24 free fermions in a polyomino of 14 squares

· A · · · ·
B C D E F G
H I J K L ·
M N · · · ·

A to N are unit squares. Spinless fermions fill the lowest 24 levels λₙ of the continuum −∇² in their union, which has hard walls. Bound each level and the total energy. Which level is sin πx sin πy?

Bounds are rounded outwards (lower ones down, upper ones up). Gaps and percentages come from the printed bounds.

With area 14, the Li–Yau bound on the sum is 2π×24²/14 ≥ 258.5. Cutting the region into rectangles, and freeing each side that isn't entirely wall, lowers every level. A rectangle's levels are π² times the sum of (half-waves/length)² along x and y:

piece | size | hard on | levels/π²
A | 1×1 | left, right, top | 1 + (1/2)² = 5/4; too high: 1 + (3/2)² = 13/4
BCHIMN | 2×3 | left, bottom | (1/4)² + (1/6)² = 13/144; (1/4)² + (1/2)² = 5/16; (3/4)² + (1/6)² = 85/144; (1/4)² + (5/6)² = 109/144; (3/4)² + (1/2)² = 13/16; (3/4)² + (5/6)² = 181/144; (1/4)² + (7/6)² = 205/144; (5/4)² + (1/6)² = 229/144; (5/4)² + (1/2)² = 29/16; (3/4)² + (7/6)² = 277/144; (5/4)² + (5/6)² = 325/144; (1/4)² + (3/2)² = 37/16; too high: (3/4)² + (3/2)² = 45/16
DEFJKL | 3×2 | bottom, top | 0 + (1/2)² = 1/4; (1/3)² + (1/2)² = 13/36; (2/3)² + (1/2)² = 25/36; 0 + 1 = 1; (1/3)² + 1 = 10/9; 1 + (1/2)² = 5/4; (2/3)² + 1 = 13/9; 1 + 1 = 2; (4/3)² + (1/2)² = 73/36; 0 + (3/2)² = 9/4; too high: (1/3)² + (3/2)² = 85/36
G | 1×1 | right, bottom, top | (1/2)² + 1 = 5/4; too high: (3/2)² + 1 = 13/4

Hard partitions raise every level:

piece | size | levels/π²
A, G | 1×1 | 1 + 1 = 2; too high: 1 + 2² = 5
BCDEFHIJKL | 5×2 | (1/5)² + (1/2)² = 29/100; (2/5)² + (1/2)² = 41/100; (3/5)² + (1/2)² = 61/100; (4/5)² + (1/2)² = 89/100; (1/5)² + 1 = 26/25; (2/5)² + 1 = 29/25; 1 + (1/2)² = 5/4; (3/5)² + 1 = 34/25; (4/5)² + 1 = 41/25; (6/5)² + (1/2)² = 169/100; 1 + 1 = 2; (7/5)² + (1/2)² = 221/100; (1/5)² + (3/2)² = 229/100; (2/5)² + (3/2)² = 241/100; (6/5)² + 1 = 61/25; (3/5)² + (3/2)² = 261/100; (8/5)² + (1/2)² = 281/100; (4/5)² + (3/2)² = 289/100; (7/5)² + 1 = 74/25; 1 + (3/2)² = 13/4; too high: (9/5)² + (1/2)² = 349/100
MN | 2×1 | (1/2)² + 1 = 5/4; 1 + 1 = 2; (3/2)² + 1 = 13/4; too high: (1/2)² + 2² = 17/4

Crouzeix–Raviart levels μₙ on triangles of diameter at most h give 1/λₙ ≤ 1/μₙ + (0.1893h)² (Liu). This proves λ₂₇ ≥ 30.9, which lets the Lehmann–Goerisch method turn 26 piecewise polynomial Ritz functions into lower bounds. Level by level, there are four lower bounds and two upper ones:

n | ≥ cut | ≥ enclosing 6×4 box | ≥ Liu | ≥ Lehmann | ≤ Ritz | ≤ partitioned
1 | 0.89 | 0.89 | 2.34 | 2.35344 | 2.35345 | 2.87
2 | 2.46 | 1.71 | 3.48 | 3.48814 | 3.48815 | 4.05
3 | 3.08 | 2.74 | 5.14 | 5.16134 | 5.16136 | 6.03
4 | 3.56 | 3.08 | 6.29 | 6.32826 | 6.32828 | 8.79
5 | 5.82 | 3.56 | 8.14 | 8.18539 | 8.18541 | 10.27
6 | 6.85 | 4.93 | 9.44 | 9.51464 | 9.51467 | 11.45
7 | 7.47 | 5.00 | 10.39 | 10.46376 | 10.46378 | 12.34
8 | 8.01 | 5.82 | 11.17 | 11.23580 | 11.23582 | 12.34
9 | 9.86 | 6.64 | 12.19 | 12.27376 | 12.27379 | 13.43
10 | 10.96 | 6.85 | 13.42 | 13.50423 | 13.50425 | 16.19
11 | 12.33 | 7.47 | 14.03 | 14.11925 | 14.11927 | 16.68
12 | 12.33 | 8.01 | 14.60 | 14.70887 | 14.70890 | 19.74
13 | 12.33 | 9.32 | 16.68 | 16.80496 | 16.80499 | 19.74
14 | 12.40 | 9.93 | 16.95 | 17.07511 | 17.07514 | 19.74
15 | 14.05 | 10.14 | 19.38 | 19.55947 | 19.55952 | 19.74
16 | 14.25 | 10.48 | 19.60 | 19.73920 | 19.73921 | 21.82
17 | 15.69 | 10.96 | 20.83 | 21.05318 | 21.05325 | 22.61
18 | 17.88 | 12.33 | 22.43 | 22.69384 | 22.69393 | 23.79
19 | 18.98 | 12.33 | 22.70 | 22.91902 | 22.91919 | 24.09
20 | 19.73 | 12.40 | 23.53 | 23.79503 | 23.79516 | 25.76
21 | 20.01 | 14.05 | 24.82 | 25.09608 | 25.09639 | 27.74
22 | 22.20 | 14.25 | 25.89 | 26.18308 | 26.18348 | 28.53
23 | 22.27 | 15.42 | 26.87 | 27.19972 | 27.20032 | 29.22
24 | 22.82 | 15.69 | 27.77 | 28.13576 | 28.13671 | 32.08

Below, bracketing sums the cut and partitioned columns, and the finer Liu row and the last row sum theirs. The other rows are separate runs. Rows with a polynomial degree use Lehmann–Goerisch and Ritz, on meshes that are plain or graded towards the re-entrant corners. Liu's totals are compared with the last upper bound.

method | size | total ≥ | total ≤ | gap/upper | time
bracketing | 4 and 4 pieces | 296 | 430 | 31% | –
Liu, h = 0.35 | 632 edges | 336.4 | – | 12% | 0.1 s
Liu, h = 0.088 | 10592 edges | 378.0 | – | 0.94% | 2.8 s
degree 2 | 185 functions | no bound, as Ritz value 26 is 32.18 | 397.0 | – | 10 ms
degree 3 | 445 functions | 375.2 | 382.6 | 1.9% | 50 ms
degree 3, graded | 853 functions | 378.6 | 382.1 | 0.92% | 90 ms
degree 5, graded | 3621 functions | 381.5913 | 381.5945 | 0.00084% | 0.5 s

The function sin πx sin πy vanishes on every grid line, so 2π² = 19.739… is an exact level. Only the enclosure of λ₁₆ contains it, so it is that level, and simple. It has 14 nodal domains, where Courant's theorem allows 16.